Ground-state bootstrap of two coupled Kerr oscillators with one-photon driving

Bosonic modes a and b have, with no cut-off on the number of quanta,
  H = a†²a² − a†a + 3(a† + a) + b†²b² − b†b + 3(b† + b) + 0.25(a†²b² + b†²a²) + 0.25(a†b + b†a).
Bound its lowest eigenvalue E₀ on both sides.

Bounds, including derived ones, are rounded outwards (lower ones down, upper ones up). Widths and growth factors come from the printed numbers.

Means are taken in a ground state, averaged over (a, b) → (b, a) and complex conjugation, so they are real. The equations of motion are
  [a, H] = 2a†a² + 0.5a†b² − a + 0.25b + 3
  [b, H] = 0.5b†a² + 2b†b² + 0.25a − b + 3
Stationarity, ⟨[O, H]⟩ = 0, gives
  O = a: 2⟨a†a²⟩ + 0.5⟨b†²a⟩ − ⟨a⟩ + 0.25⟨b⟩ + 3 = 0
  O = a²: 4⟨a†a³⟩ + ⟨a†ab²⟩ + 0.5⟨ab⟩ + 0.5⟨b²⟩ + 6⟨a⟩ = 0
  O = ab: 0.5⟨b†a³⟩ + 2⟨a†a²b⟩ + 2⟨b†ab²⟩ + 0.5⟨b†³a⟩ + 0.25⟨a²⟩ − 2⟨ab⟩ + 0.25⟨b²⟩ + 3⟨a⟩ + 3⟨b⟩ = 0
  O = b: 0.5⟨b†a²⟩ + 2⟨b†b²⟩ + 0.25⟨a⟩ − ⟨b⟩ + 3 = 0
No operator lowers the ground energy, so ⟨O†[H, O]⟩ ≥ 0:
  O = a: −2⟨a†²a²⟩ − 0.5⟨b†²a²⟩ + ⟨a†a⟩ − 0.25⟨b†a⟩ − 3⟨a⟩ ≥ 0
  O = a†: 2⟨a†²a²⟩ + 0.5⟨b†²a²⟩ + 3⟨a†a⟩ + 0.25⟨b†a⟩ + 3⟨a⟩ − 1 ≥ 0
  O = a†a: −⟨b†²a²⟩ − 0.25⟨b†a⟩ − 3⟨a⟩ ≥ 0
  O = a†b: −0.5⟨a†b†²a³⟩ + 2⟨a†²b†a²b⟩ + 0.5⟨b†³a²b⟩ − 2⟨a†b†²ab²⟩ − 0.25⟨a†b†a²⟩ − 0.5⟨b†²a²⟩ + 4⟨a†b†ab⟩ + 0.25⟨b†²ab⟩ − 2⟨b†²b²⟩ − 3⟨a†ab⟩ + 3⟨b†ab⟩ − 0.25⟨b†a⟩ − 3⟨b⟩ ≥ 0

By themselves, squares O†O with O above degree 2 add nothing, since their leading terms can't cancel. They count in the rows that impose both ⟨O†O⟩ ≥ 0 and ⟨O†[H, O]⟩ ≥ 0. The table has the least and greatest ⟨H⟩ that the constraints allow, for all O up to a degree, from exactly checked semidefinite duals. The width between them is relative to 1.58, the best upper bound's gain over the best coherent state, whose energy is about −11.551.

constraints | free moments | lower | upper | width | seconds
squares only | 21 | −13.208 | none | — | 0.03
both, degree 2 | 32 | −13.208 | −11.51 | 1.1 | 0.1
both, degree 3 | 71 | −13.13238 | −13.1220 | 0.0066 | 0.6
both, degree 4 | 130 | −13.13193854 | −13.13193824 | 1.9×10⁻⁷ | 6

A trial state with 30 oscillator states a mode gives E₀ ≤ −13.13193852. With constraints left out at degree 3, each bound's distance from the opposite end of the best interval, [−13.13193854, −13.13193852], grows by the factor in brackets:

restriction | lower | upper
O above degree 2 only annihilates | −13.174 (×95) | −12.78 (×35)
O above degree 2 has at most one creation operator | −13.1388 (×16) | −13.00 (×13)
no O above degree 2 mixes modes | −13.154 (×50) | −12.91 (×22)
⟨O†[H, O]⟩ ≥ 0 only to degree 2, stationarity kept | −13.1342 (×5.1) | −13.040 (×9.3)
⟨O†O⟩ only to degree 2 | −13.162 (×68) | −12.94 (×19)

With ⟨H⟩ at most the trial state's energy, the constraints bound other means, beside uncertified values.

mean of | certified at degree 3 | an optimum with squares only
a†a | [1.77060, 1.77153] | 1.83
a†²a² | [2.0828, 2.0854] | 2.23
a† + a | [−2.41963, −2.41905] | −2.42
a†² + a² | [1.9260, 1.9286] | 1.84
a†b + b†a | [2.5868, 2.5907] | 2.51
a†b† + ab | [3.3460, 3.3472] | 3.46
a†b†ab | [3.2946, 3.2974] | 3.56

The best coherent state, rounded to a = −1.1 − 0.5i and b = −1.1 + 0.5i, gives E₀ ≤ −11.521. The ratio ⟨a†²a²⟩/⟨a†a⟩² is in [0.6636, 0.6652], so the number distribution is narrower than Poisson's. The variance of a + a† is in [0.6125, 0.6199], below the vacuum's 1. The covariance of a†a and b†b is positive, in [0.1562, 0.1624].